Cutting a 12-site piece of the triangular lattice into fragments: lower bounds in the attractive Hubbard model

The sites, with one orbital each, lie on a triangular grid:

 1   2
   3   4       5   6
         7   8       9
      10      11  12

The 14 nearest-neighbour bonds are 1–2–3–4, 5–6, 7–8, 11–12, 1–3, 2–4, 4–7, 5–8, 6–9, 7–10, 8–11 and 9–12. The Hamiltonian is H = −Σ tᵢⱼhᵢⱼ + U Σ nᵢ↑nᵢ↓, where hᵢⱼ = Σσ (c†ᵢσ cⱼσ + h.c.) hops along a bond. The hopping tᵢⱼ is −1.5 on 2–3, and −1 on the other bonds, with U = −2.

We bound E₀, the lowest energy of this finite lattice model with 14 electrons, using interacting pieces of at most six sites.

Bounds are rounded outwards (lower ones down, upper ones up). Gaps and percentages come from the printed numbers.

From above, the best determinant found gives −25.283 and a Lanczos vector of spin 0 over 627,264 determinants gives E₀ ≤ −25.912, with a hopping energy of −16.0. For a lower bound, put xᵢ = nᵢ − 1 and qᵢ = xᵢ²/2. Since Σxᵢ = 2, the on-site terms equal −2Σqᵢ − 2, and any multiple μ(Σxᵢ − 2) can be subtracted. If H is cut into pieces, E₀ is at least the sum of their lowest eigenvalues, each taken over all electron numbers N and spins S (Anderson's bound).

Start with the stars (a site and its neighbours). A piece that lies inside a larger one is dropped. Each term is shared equally among those of the nine pieces that contain it. Here μ = 0, which leaves a constant of −2. Like pieces share a row.

piece | how many | N, S | energy ≥
h₁₂ + h₁₃ + (3/4)h₂₃ + (1/2)(h₂₄ + h₃₄) − 2q₁ − (q₂ + q₃) − (2/3)q₄ | 1 | 6, 0 | −5.5060
(3/4)h₂₃ + (1/2)(h₂₄ + h₃₄ + h₄₇) − (q₂ + q₃) − (2/3)(q₄ + q₇) | 1 | 4, 0 | −3.8765
(1/2)(h₄₇ + h₇₈) + h₇,₁₀ − (2/3)(q₄ + q₇) − (1/2)q₈ − 2q₁₀ | 1 | tie, 2 to 6 electrons | −3.7662
(1/2)(h₅₆ + h₅₈) − (2/3)(q₅ + q₆) − (1/2)q₈ | 2 | 2, 0 or 4, 0 | −1.9910
(1/2)(h₅₆ + h₆₉) − (2/3)(q₅ + q₆ + q₉) | 3 | 2, 0 or 4, 0 | −2.0513
(1/2)(h₅₈ + h₇₈ + h₈,₁₁) − (2/3)(q₅ + q₇ + q₁₁) − (1/2)q₈ | 1 | tie, 2 to 6 electrons | −2.6190

So E₀ ≥ −2 − 5.5060 − 3.8765 − 3.7662 − 2×1.9910 − 3×2.0513 − 2.6190 = −27.9036. The pieces' ground states disagree: ⟨h₄₇⟩ is −1.45 in {2, 3, 4, 7} but −0.81 in {4, 7, 8, 10} (the symmetry-averaged trial state has −0.95), and ⟨q₈⟩ is 0.283 in {5, 7, 8, 11} but 0.431 in {4, 7, 8, 10} (the trial state has 0.307). Moving a little of a term to the piece where it contributes the higher energy raises the sum.

The next table tunes the shares, then adds a free-electron piece that spans the whole graph (its minimum is −Σ|one-electron levels|), and then lets overlapping pieces trade terms Sᵢ·Sⱼ, xᵢxⱼ and longer hops that cancel in the sum. Each entry has its own tuned μ. A linking piece is a bond that those rings miss, with its neighbours if that makes at most six.

pieces | how many | sites in each | equal | tuned | free piece | trades | gap/hopping energy | seconds
bonds | 14 | 2 | −35.272 | −34.789 | −28.851 | −28.851 | 18% | 1.3
stars | 9 | 3–4 | −27.904 | −26.850 | −26.838 | −26.742 | 5.2% | 2.1
connected triples | 17 | 3 | −30.081 | −29.039 | −27.525 | −27.247 | 8.3% | 3.5
connected sets of four | 22 | 4 | −29.711 | −26.714 | −26.710 | −26.365 | 2.8% | 6.4
fused triangles (joined in pairs where they share a bond) with linking pieces | 9 | 4–6 | −27.838 | −26.590 | −26.586 | −26.188 | 1.7% | 19
bonds with all their neighbours | 9 | 4–6 | −27.974 | −26.537 | −26.533 | −26.156 | 1.5% | 15

For the bonds with all their neighbours, the three steps remove 70%, 0.2% and 18% of the equal shares' gap.

Here is a whole certificate on the bonds with all their neighbours, with the shares from the column “tuned” rounded. Here μ = 0.1, which leaves a constant of −1.8. Copies are images under the symmetries of H. A piece's slack is its mean in the symmetry-averaged trial state less its bound.

piece | copies | N, S | energy ≥ | slack
h₁₂ + h₁₃ + 1.5h₂₃ + 0.98(h₂₄ + h₃₄) + 0.39h₄₇ − 2q₁ − 1.99(q₂ + q₃) − 1.96q₄ + 0.09q₇ − 0.1(x₁ + x₂ + x₃) − 0.15x₄ − 0.16x₇ | 1 | 6, 0 | −8.764 | 0.042
0.02(h₂₄ + h₃₄) + 0.14h₄₇ + 0.08h₇₈ + 0.17h₇,₁₀ − 0.01(q₂ + q₃) − 0.17q₄ − 0.36q₇ + 0.01q₈ − 0.31q₁₀ − 0.01(x₄ + x₁₀) + 0.01x₇ | 1 | 6, 0 | −0.782 | 0.022
0.47h₄₇ + 0.42(h₅₈ + h₈,₁₁) + 0.7h₇₈ + 0.83h₇,₁₀ + 0.13q₄ − 0.03(q₅ + q₁₁) − 1.75q₇ − 1.31q₈ − 1.69q₁₀ + 0.06x₄ + 0.05x₇ − 0.09x₁₀ | 1 | 6, 0 | −4.789 | 0.128
0.06h₅₆ + 0.25h₅₈ + 0.11h₇₈ + 0.19h₈,₁₁ − 0.42q₅ + 0.01q₇ − 0.47q₈ − 0.11q₁₁ − 0.02(x₅ + x₈) − 0.01x₆ | 2 | 4, 0 | −1.033 | 0.047
0.59h₅₆ + 0.14h₅₈ + 0.44h₆₉ − 1.05q₅ − 1.18q₆ + 0.12q₈ − 0.36q₉ − 0.05x₅ − 0.03(x₆ + x₈) − 0.02x₉ | 2 | 4, 0 | −2.361 | 0.101
0.35h₅₆ + 0.45h₆₉ + 0.11h₉,₁₂ − 0.39q₅ − 0.91q₆ − 0.64q₉ + 0.09q₁₂ − 0.03(x₅ + x₆ + x₉ + x₁₂) | 2 | 5, 1/2 | −1.814 | 0.076

So E₀ ≥ −1.8 − 8.764 − 0.782 − 4.789 − 2×1.033 − 2×2.361 − 2×1.814 = −26.551. The slacks of all copies add up to 0.640, which is this certificate's gap up to rounding, and 32% of that lies in the piece on {5, 6, 8, 9} and its image. The best entry in the table of all the cuts gives −26.156 ≤ E₀ ≤ −25.912.